Zero-point energy of ⁶⁹Ga²⁷Al from local energies

The ³Σ⁻ state of ⁶⁹Ga²⁷Al, not rotating and with electron spin ignored, is modelled in cm⁻¹ on the whole line by

H = −1.469 d²/dx² + V, V = 14650y² + 100y³ + 300y⁴, y = 1 − e⁻ˣ < 1.

Here x = 1.3(r − 2.457) for a bond length r in Å, and the reduced mass 19.391 u gives the kinetic coefficient K = 1.469. V was fitted to CCSD(T)/def2-TZVPP energies from 2.20 to 2.94 Å (rms error 2 cm⁻¹ about its unrounded minimum) and made to keep a single well outside that range; the rounded numbers define H.

Enclose the lowest eigenvalue E₀, and test the spectroscopic formulas for ⁶⁹Ga²⁷Al against it. All claims are about this model, not about experiment.

Bounds, including any figure marked "at least", are rounded outwards (lower ones down, upper ones up). Slacks and percentages come from the printed numbers.

Expanding, V = 14650(x² − 0.9932x³ + 0.5936x⁴ + …). Perturbation theory then gives levels Y₀₀ + ωₑ(v + ½) − ωₑxₑ(v + ½)², with ωₑ = 2√(1.469·14650) = 293.3997273, ωₑxₑ = 1.4089645 and Dunham's constant Y₀₀ = 0.0100123.

A Morse curve D(y − η)² has levels (2v + 1)√(KD)(1 − η) − K(v + ½)². With D = 14641.6 and η = 0, V minus that curve is about 8.4y² + 100y³ + 300y⁴, which is at least 0 (lowest at y = 0.000). So

E₀ ≥ √(1.469·14641.6) − 1.469/4 ≥ 146.290.

For A = d/dx + W(y), H = K A†A + U with U = V − KW² + K(1 − y)dW/dy, so E₀ ≥ min U. A linear W repeats the Morse comparison. A term wy² in W would cancel the 100y³ at w ≈ 0.341, and keeps U bounded below for |w| < √(300/1.469) = 14.3. Take

W = −0.49659 + 99.872y + 0.34y²,
U ≈ 146.3497 − 0.001656y − 2.921y² + 0.2359y³ + 299.8y⁴.

U has minima 146.3426 at y = −0.070 and 146.3426 at y = 0.070, so E₀ ≥ 146.342. That removes 77% of the Morse bound's slack. It is still 0.016 under the best upper bound below, 146.3575545. In an uncertified grid solution the discarded K⟨A†A⟩ accounts for under 10⁻⁵ cm⁻¹, and the rest is the mean of U above the bound.

From above, take φ = exp(−99.4x − 99.9e⁻ˣ). Integrating by parts, 199.8⟨yⁿ⁺¹⟩ = (1 − n)⟨yⁿ⟩ + n⟨yⁿ⁻¹⟩, so ⟨y⟩ = 0.005005, ⟨y²⟩ = 0.00500500501, ⟨y³⟩ = 2.5050×10⁻⁵ and ⟨y⁴⟩ = 7.48995×10⁻⁵. The kinetic energy is 1.469·99.4/2, and

E₀ ≤ ⟨H⟩ ≈ 73.0093000 + 73.3233233 + 0.0025050 + 0.0224698, at most 146.357599.

The local energy Hφ/φ ≈ 146.386 − 10.63y² + 100y³ + 300y⁴ has variance σ² = 0.017999. Also V ≥ 14650y² − 0.4, which puts E₁ above 436.3. Temple's inequality, E₀ ≥ ⟨H⟩ − σ²/(E₁ − ⟨H⟩), then lowers ⟨H⟩ by 0.017999/(436.3 − 146.357599) ≈ 0.0000621, to E₀ ≥ 146.357536.

Now multiply φ by a polynomial F(y). Any positive ψ gives Barta's bound E₀ ≥ min Hψ/ψ, which is the factorization with W = −ψ′/ψ; a linear program chooses F for it. Temple's bound uses the F of lowest energy (Ritz's). Each slack is the distance below 146.3575545, relative to the anharmonic shift |E₀ − ωₑ/2| = 0.342.

degree ≤ | Barta | slack | Temple | slack | Ritz (upper) | time
0 | 145.15 | 353% | 146.357536 | 0.0054% | 146.357599 | 200 ms
2 | 146.310 | 14% | 146.357538 | 0.0048% | 146.3575627 | 400 ms
4 | 146.338 | 5.7% | 146.3575543 | 5.8×10⁻⁵% | 146.3575545 | 500 ms
6 | 146.35726 | 0.086% | 146.3575544 | 2.9×10⁻⁵% | 146.3575545 | 700 ms
8 | 146.3575493 | 0.0015% | 146.3575544 | 2.9×10⁻⁵% | 146.3575545 | 1.3 s

Barta's certificate for degree ≤ 6 is F = 1 − 0.0033086y + 0.009726y² − 0.10382y³ − 0.334y⁴ − 0.257y⁵. Its local energy dips to 146.357285 at y = −0.132, 146.357272 at y = −0.007 and 146.357269 at y = 0.110, while φ has an rms width of 0.071 in y. Sturm's theorem shows that neither F nor (H − 146.35726)(Fφ)/φ has a root with y ≤ 1.

Barta's bound passes Temple's for φ alone at degree 8. For ⁶⁹Ga²⁷Al the best enclosure is 146.3575544 ≤ E₀ ≤ 146.3575545 cm⁻¹. Hence ωₑ/2 = 146.700 is too high by at least 0.34, ωₑ/2 − ωₑxₑ/4 = 146.34762 is too low by at least 0.0099 and ωₑ/2 − ωₑxₑ/4 + Y₀₀ = 146.3576348 is too high by at least 8.0×10⁻⁵.

Gaps and ratios use the printed bounds unless stated. Intermediate decimals and uncertified values are each rounded from full precision, but the tested formulas use the printed constants. The final lower bound is the table's at degree 6, and the worked certificates are lower rungs.